Casimir inequalities for a spin-½ Heisenberg strip with four sites, one triangle and one pendant spin per cell

Each cell n ∈ ℤ has spins aₙ, bₙ, cₙ and dₙ of length ½ (ħ = 1), and

H = Σₙ [aₙ·bₙ + 2 (aₙ·cₙ + bₙ·cₙ + cₙ·cₙ₊₁) + cₙ·dₙ].

Bound the ground-state energy per cell, e, in exact rationals by adding angular momenta.

Bounds and percentage ranges are rounded outwards (lower ends down, upper ends up), but a fraction's decimal after ≈ is rounded to the nearest. The gap and percentages come from the printed bounds.

Averaged over n, let x = ⟨aₙ·bₙ⟩, y = ⟨aₙ·cₙ + bₙ·cₙ⟩/2, z = ⟨cₙ·dₙ⟩ and u = ⟨cₙ·cₙ₊₁⟩, so that e = x + 4y + z + 2u. A block here is two groups of spins, with one coupling inside each and one between them. The pairs in a group of total length A add up to [A(A + 1) − Σs(s + 1)]/2, and groups of lengths A ≥ B have a scalar product in [−B(A + 1), AB]. A block's lowest level, averaged over its images under the lattice's symmetries, is a linear inequality on the means, and a linear program combines these.

Single bonds give x ≥ −3/4, y ≥ −3/4, z ≥ −3/4 and u ≥ −3/4, so e ≥ −3/4 − 3 − 3/4 − 3/2 = −6.

Blocks of three spins:
- (a₁ + b₁ + c₁)² ≥ 3/4 (spin ½ or more) puts its three pairs' sum at or above (3/4 − 3×3/4)/2, so x + 2y ≥ −3/4 (the last optimum had −9/4).
- c₁·(a₁ + b₁) ≥ −½×(1 + 1), so y ≥ −1/2 (was −3/4).
- c₁·(d₁ + c₂) ≥ −½×(1 + 1), so z + u ≥ −1 (was −3/2).
- c₂·(c₁ + c₃) ≥ −½×(1 + 1), so u ≥ −1/2 (was −3/4).
Then e = (x + 2y) + 2y + (z + u) + u ≥ −3/4 − 1 − 1 − 1/2 = −13/4 = −3.25. An optimal point is x = 1/4, y = −1/2, z = −1/2, u = −1/2.

Blocks of four spins:
- c₁·(b₁ + d₁ + c₂) ≥ −½×(3/2 + 1), so y + z + u ≥ −5/4 (was −3/2).
- c₂·(c₁ + a₂ + b₂) ≥ −½×(3/2 + 1), so 2y + u ≥ −5/4 (was −3/2).
- c₂·(c₁ + d₂ + c₃) ≥ −½×(3/2 + 1), so z + 2u ≥ −5/4 (was −3/2).
Then e = (x + 2y) + (2/3)(y + z + u) + (2/3)(2y + u) + (1/3)(z + 2u) ≥ −3/4 − 5/6 − 5/6 − 5/12 = −17/6 ≈ −2.8333. An optimal point is x = 1/12, y = −5/12, z = −5/12, u = −5/12.

Blocks of five spins:
- c₂·(c₁ + a₂ + b₂ + d₂) ≥ −½×(2 + 1), so 2y + z + u ≥ −3/2 (was −5/3).
- c₂·(c₁ + a₂ + d₂ + c₃) ≥ −½×(2 + 1), so y + z + 2u ≥ −3/2 (was −5/3).
- c₂·(c₁ + a₂ + b₂ + c₃) ≥ −½×(2 + 1), so y + u ≥ −3/4 (was −5/6).
Then e = (x + 2y) + (1/2)(2y + z + u) + (1/2)(y + z + 2u) + (1/2)(y + u) ≥ −3/4 − 3/4 − 3/4 − 3/8 = −21/8 = −2.625. An optimal point is x = 0, y = −3/8, z = −3/8, u = −3/8.

Blocks of six spins:
- c₂·(c₁ + a₂ + b₂ + d₂ + c₃) ≥ −½×(5/2 + 1), so 2y + z + 2u ≥ −7/4 (was −15/8).
Then e = (x + 2y) + (2y + z + 2u) ≥ −3/4 − 7/4 = −5/2 = −2.5. An optimal point is x = −1/4, y = −1/4, z = −3/4, u = −1/4.

All two-group blocks of up to six among nine consecutive spins (ordered a₁, b₁, c₁, d₁, a₂, …), with 18 unknowns, stay at −5/2.

From above, take products of blocks in which two groups at full length are coupled to their least total spin. The projection theorem gives the moments, and a bond between blocks has their product. Periods of 1 and 2 cells were searched.
- Single spins, repeated every two cells: point a₁, b₁, d₁, c₂ up and c₁, a₂, b₂, d₂ down. Then x = 1/4, y = −1/4, z = −1/4 and u = −1/4, so e ≤ −3/2 = −1.5.
- Pairs: nothing lower was found.
- Up to five spins, repeated every two cells: couple a₁ + b₁ + d₁ (spin 3/2) with c₁ to total spin 1, pointing up, so that, for example, ⟨a₁·c₁⟩ = −5/12, ⟨aᶻ₁⟩ = 5/12 and ⟨cᶻ₁⟩ = −1/4; likewise a₂ + b₂ + d₂ with c₂, pointing down. Then x = 1/4, y = −5/12, z = −5/12 and u = −1/16, so e ≤ −47/24 ≈ −1.9583.

Numerically, locally translation-invariant density matrices on 11 spins certify e ≥ −2.262 (0.9 s for the best cluster tried), and a matrix-product state of bond dimension 32 certifies e ≤ −2.219 (1 s). The gap between the rational bounds −5/2 and −47/24 is 0.542, about 24% of |e| ≈ 2.219. By the numerical bounds, the rational lower bound's own error is 43 to 52% of that gap.

The matrix-product state has x = 0.250, y = −0.433, z = −0.279 and u = −0.229 (uncertified). Its excess over −5/2 is the sum of each inequality's slack times its multiplier:

inequality | slack | multiplier | product
x + 2y ≥ −3/4 | 0.134 | 1 | 0.134
2y + z + 2u ≥ −7/4 | 0.147 | 1 | 0.147

These products, from the rounded means, add up to 0.281.

With coupling J on the y and u bonds, e = x + 2Jy + z + Ju. The inequalities above give:

J | optimal x, y, z, u | e ≥
0 to 1 | −3/4, 0, −3/4, −1/4 | −3/2 − (1/4)J
1 to 2 | −1/4, −1/4, −3/4, −1/4 | −1 − (3/4)J
2 to 4 | 1/4, −1/2, −1/4, −1/4 | −(5/4)J